18 + 3 unequal charges on the sphere S³ with the logarithmic repulsion −ln r

21 classical particles lie on the unit sphere in ℝ⁴: 18 of kind A with charge q = 1 and 3 of kind B with charge q = 2. A pair at chord distance r has the energy qq′ times −ln r. Enclose the lowest total energy E₀.

Bounds are rounded outwards (lower ones down, upper ones up). Unless stated otherwise, gaps come from the printed bounds.

With t = x·y = 1 − r²/2, two unit charges have f(t) = −½ ln(2 − 2t). The zonal polynomials of S³ are P₁ = t, P₂ = (4t² − 1)/3, P₃ = 2t³ − t, P₄ = (16t⁴ − 12t² + 1)/5, … By the addition theorem, Σ_ij z_i z_j P_k(t_ij) ≥ 0 for any weights z.

First take z = q. Then any h = Σ c_k P_k ≤ f with c₁, c₂, … ≥ 0 gives E₀ ≥ [576c₀ − 30h(1)]/2, as Σq = 24 and Σq² = 30. That is the Delsarte–Yudin problem for M = 96/5 ≈ 19.2 equal particles. If their low multipoles vanished, a particle's partners would have Σ t^j = M⟨t^j⟩ − 1, with the uniform average ⟨t^j⟩, that is −1, 3.8, −1, 1.4, −1, … The best h of degree m touches f at the nodes t of their Gauss or Radau rule, with weights w, and proves 15 Σ w f. The table uses the unrounded t and w.
m | t (w) | f(t) | lower bound
1 | −0.055 (18.2) | −0.3733 | −102.0
2 | −1 (3.41), 0.163 (14.79) | −0.6931, −0.2577 | −92.62
3 | −0.562 (8.09), 0.351 (10.11) | −0.5696, −0.1306 | −88.915
4 | −1 (0.92), −0.420 (8.49), 0.397 (8.79) | −0.6931, −0.5220, −0.09405 | −88.426

A single h touches f at the same t for all pairs, whatever their charges. Instead give pairs of the kinds a and b their own h_ab = c_ab + Σ G_k[a, b] P_k ≤ f. If the matrices G_k are positive semidefinite, each multipole term T_k = ½ Σ_ij q_i q_j G_k[a_i, a_j] P_k(t_ij) is nonnegative, and E is a constant plus Σ_pairs qq′(f − h_ab) + Σ T_k. A certificate of degree 4, checked in interval arithmetic, is
h_AA = −0.26815 + 0.6077 P₁ + 0.2644 P₂ + 0.116 P₃ + 0.0343 P₄
h_AB = −0.27369 + 0.5864 P₁ + 0.2331 P₂ + 0.0851 P₃ + 0.0186 P₄
h_BB = −0.28045 + 0.5659 P₁ + 0.2056 P₂ + 0.0625 P₃ + 0.0101 P₄
The G_k pass an exact positivity test, with determinants 3.2×10⁻⁵, 2.5×10⁻⁵, 8.0×10⁻⁶, 4.7×10⁻⁷. The constant is qq′c_ab for each pair, less ½q² Σ_k G_k[a, a] for each particle:
E₀ ≥ 153 × (−0.26815) + 108 × (−0.27369) + 12 × (−0.28045) − 9 × 1.0224 − 6 × 0.8441 = −88.21707.

Semidefinite programs give the best certificates. The middle columns are the dual optimum's nearest shell with at least 0.05 partners, as t (partners), and are uncertified.
degree | A around A | A around B | B around B | lower bound | seconds
1 | −0.032 (17) | −0.079 (18) | −0.128 (2) | −101.9 | 0.05
2 | 0.199 (13.91) | 0.123 (14.17) | 0.041 (2) | −92.54 | 0.07
4 | 0.475 (7.37) | 0.292 (10.72) | 0.134 (1) | −88.205 | 0.1
5 | 0.476 (7.47) | 0.328 (8.34) | 0.16 (2) | −88.1178 | 0.2
6 | 0.476 (7.47) | 0.328 (8.34) | 0.16 (2) | −88.1178 | 0.3
10 | 0.477 (7.44) | 0.327 (8.35) | 0.162 (2) | −88.1156 | 0.5
18 | 0.477 (7.44) | 0.327 (8.35) | 0.162 (2) | −88.1155 | 0.99

The best of 800 numerical descents has its nearest pairs in these ranges (up to four in a row).
pairs | t (partners) | energy of all such pairs
A around A | 0.56 to 0.38 (6.44), 0.32 to 0.31 (1), 0.12 to 0.07 (0.67), −0.04 (0.33) | −44.834116
A around B | 0.41 to 0.25 (8), −0.34 (2), −0.41 (3), −0.57 (3) | −40.317306
B around B | 0.19 (2) | −2.885173
So −88.1155 ≤ E₀ ≤ −88.0365. Relative to the correlation energy (the 19.79 saved over random positions), the gap is 2.0% with a single h of degree 4, and with matrices 70% at degree 1, 23% at 2, 0.85% at 4, 0.41% at 5, 0.41% at 6, 0.40% at 10 and 0.40% at 18.

From unrounded values, the last gap comes from f − h on AA pairs (32%), f − h on AB pairs (28%), T₅ (17%), T₄ (8%) and other terms, each no larger (15% in all). In the degree-18 certificate, the top eigenvectors of G₁, G₂, …, times the charges, weight a B 1.91, 1.7, 1.32, 0.71, −0.25 times as much as an A, against the charge ratio 2.